The vertical singlet–triplet gap of nitric acid, by partitioning

Nitric acid, HNO₃, has the SMILES O[N+](=O)[O-], whose order numbers its heavy atoms. It is held planar, with these (y, z) in Å: O1 (−0.85, −0.58), N2 (0.15, 0.42), O3 (1.30, 0.02), O4 (−0.28, 1.54), H on O1 (−0.32, −1.40). Ĥ is the Coulomb Hamiltonian of 24 electrons (8 more are frozen) in 14 orbitals: 5a′² 6a′² 7a′² 8a′² 9a′² 1a″² 10a′² 11a′² 2a″² 12a′² 13a′² 3a″² of Hartree–Fock (RHF) in cc-pVDZ, and the lowest 2 of the 5 virtual combinations closest to the STO-3G space. Its rounded integrals define a finite-basis problem, not the continuum one. Energies are in mEh, with totals counted from E(RHF) = −279.466 Eh. The Fock levels are 5a′ −1684 (44% on N2), 6a′ −1464 (37% on O4), 7a′ −1440 (56% on O1), 8a′ −952 (28% on O1), 9a′ −822 (38% on O3), 1a″ −786 (50% on N2), 10a′ −782 (38% on O4), 11a′ −697 (56% on O1), 2a″ −581 (81% on O1), 12a′ −542 (56% on O4), 13a′ −526 (63% on O3), 3a″ −492 (52% on O3), 4a″ 127 (47% on N2) and 14a′ 334. Percentages are uncertified weights of orbitals on atoms and, below, of vectors in excitations i → a of the RHF determinant (only the largest are listed). The active orbitals are then relaxed to minimize the mean energy of the two states below (CASSCF), and keep their names.

Bound G = E(triplet) − E(singlet) between the lowest states of each spin in these orbitals (labels in Cs), from growing sets of perturbatively selected configurations. Bounds are rounded outwards. Widths are taken from the printed bounds; other table entries, intermediate steps and diagnostics use unrounded values.

As an exception, the bounds on G come from the printed bounds on the two energies. The Ritz bound U is rounded up.

Each set starts from the heaviest configuration in its spin's lowest state, as found by an untimed diagonalization. The kept configurations give a Ritz bound U, with residual r. Replacing Ĥ's block among the others by anything smaller gives a lower bound, as a small Schur complement. Two choices are a flat floor q, and a scaled diagonal U + κ(D − U), with D each configuration's mean energy. The best q and κ are found from that whole block, and proved by Cholesky factorizations. For small r, the scaled bound is usually about U − e₂/κ, where e₂ = Σr²/(D − U) is the second-order correction.

The singlet (1665 ¹A′ states) starts from RHF's occupations. Its largest second-order terms are 32.6 (3a″² → 4a″²), 11.4 (1a″² → 4a″²) and 8.44 (2a″ 12a′ → 4a″ 14a′). With a residual norm of 371.41 and q = 209, the flat bound is 113.36 − √(95.64² + 371.41²) ≈ −270.2.
kept | ms | U | ‖r‖ | q | flat bound | e₂ | κ | scaled bound | state that limits κ
1 | 1200 | 17.8 | 371 | 209 | −270.2 | 119 | 0.31 | −206.8 | 52% 2a″ → 4a″
7 | 1500 | −32.3 | 284 | 224 | −216.7 | 53.5 | 0.40 | −143.2 | 40% 3a″ → 4a″
27 | 1600 | −65.8 | 211 | 227 | −208.5 | 23.2 | 0.43 | −121.3 | 42% 3a″ → 4a″
103 | 1200 | −83.6 | 120 | 435 | −118.8 | 6.09 | 0.53 | −96.5 | 26% 12a′ 13a′ → 4a″²
297 | 1300 | −89.3 | 47.4 | 544 | −93.5 | 0.828 | 0.56 | −91.0 | 23% 11a′ 13a′ → 4a″²
750 | 2400 | −90.170 | 12.5 | 743 | −90.374 | 0.0507 | 0.64 | −90.254 | 41% 2a″ 3a″ → 14a′²
With 297 kept, the scaled bound is 0.78 under the uncertified −90.221, and the flat one 3.3. Plain U − e₂ is no bound: with 7 kept it gives −85.8, above that −90.221.

The triplet (2055 ³A′ states) starts from 3a″ → 4a″. Its largest second-order terms are 4.21 (2a″ 3a″ → 4a″²), 3.85 (8a′ 1a″ 3a″ → 4a″² 14a′) and 3.68 (8a′² 3a″ → 4a″ 14a′²). With a residual norm of 284.43 and q = 197, the flat bound is 158.33 − √(38.67² + 284.43²) ≈ −128.8.
kept | ms | U | ‖r‖ | q | flat bound | e₂ | κ | scaled bound | state that limits κ
1 | 2800 | 119.7 | 284 | 197 | −128.8 | 53.6 | 0.21 | −40.6 | 75% 2a″ → 4a″
9 | 3000 | 105.2 | 258 | 198 | −111.4 | 37.5 | 0.24 | −14.1 | 74% 2a″ → 4a″
32 | 2400 | 87.1 | 210 | 201 | −78.7 | 21.7 | 0.28 | 17.5 | 72% 2a″ → 4a″
120 | 2600 | 68.3 | 94.6 | 214 | −119.7 | 4.37 | 0.34 | 54.1 | 73% 2a″ → 4a″
357 | 2400 | 63.72 | 29.3 | 289 | −121.94 | 0.369 | 0.47 | 62.86 | 66% 12a′ 13a′ → 4a″²
925 | 4100 | 63.336 | 5.16 | 552 | 63.271 | 0.00960 | 0.58 | 63.316 | 30% 11a′ 13a′ → 4a″²
With 357 kept, the scaled bound is 0.47 under the uncertified 63.325, and the flat one 190. Plain U − e₂ is no bound: with 1 kept it gives 66.1, above that 63.325. Ignoring the signs outside the kept 357, as Gershgorin's discs do, would cut κ from 0.47 to −1.26.

Factorizations show that no other symmetry of either spin in this space falls below its bound. Row by row, with the better lower bound, G lies in [−58.4, 326.5], [18.2, 248.4], [83.3, 208.4], [137.7, 164.8], [152.16, 154.72] and [153.486, 153.590]. The last is [4.1765, 4.1794] eV, with a width of 0.068% of the uncertified |G| = 153.5 mEh. In this space the singlet is lower, as row 2 is the first to show.

Varying N2–O4 (moving its two sides rigidly), with new orbitals and about 45% kept:
N2–O4 | singlet | energy | triplet | energy | G
1.00 Å | ¹A′, 91% RHF's occupations | [−8.68, −8.57] | ³A′, 95% 3a″ → 4a″ | [208.807, 208.827] | [217.377, 217.507]
1.20 Å | ¹A′, 89% RHF's occupations | [−90.254, −90.170] | ³A′, 95% 3a″ → 4a″ | [63.316, 63.336] | [153.486, 153.590]
1.40 Å | ¹A′, 80% RHF's occupations | [−37.55, −37.36] | ³A′, 94% 3a″ → 4a″ | [60.874, 60.897] | [98.234, 98.447]
1.60 Å | ¹A′, 70% RHF's occupations | [−13.42, −13.31] | ³A′, 70% 3a″ → 4a″ | [67.220, 67.237] | [80.530, 80.657]
1.90 Å | ¹A′, 72% RHF's occupations | [38.954, 39.054] | ³A′, 80% 12a′ → 14a′ | [24.230, 24.247] | [−14.824, −14.707]

So G falls at each step from 1.00 Å to 1.90 Å, and it has opposite signs at 1.60 Å and 1.90 Å.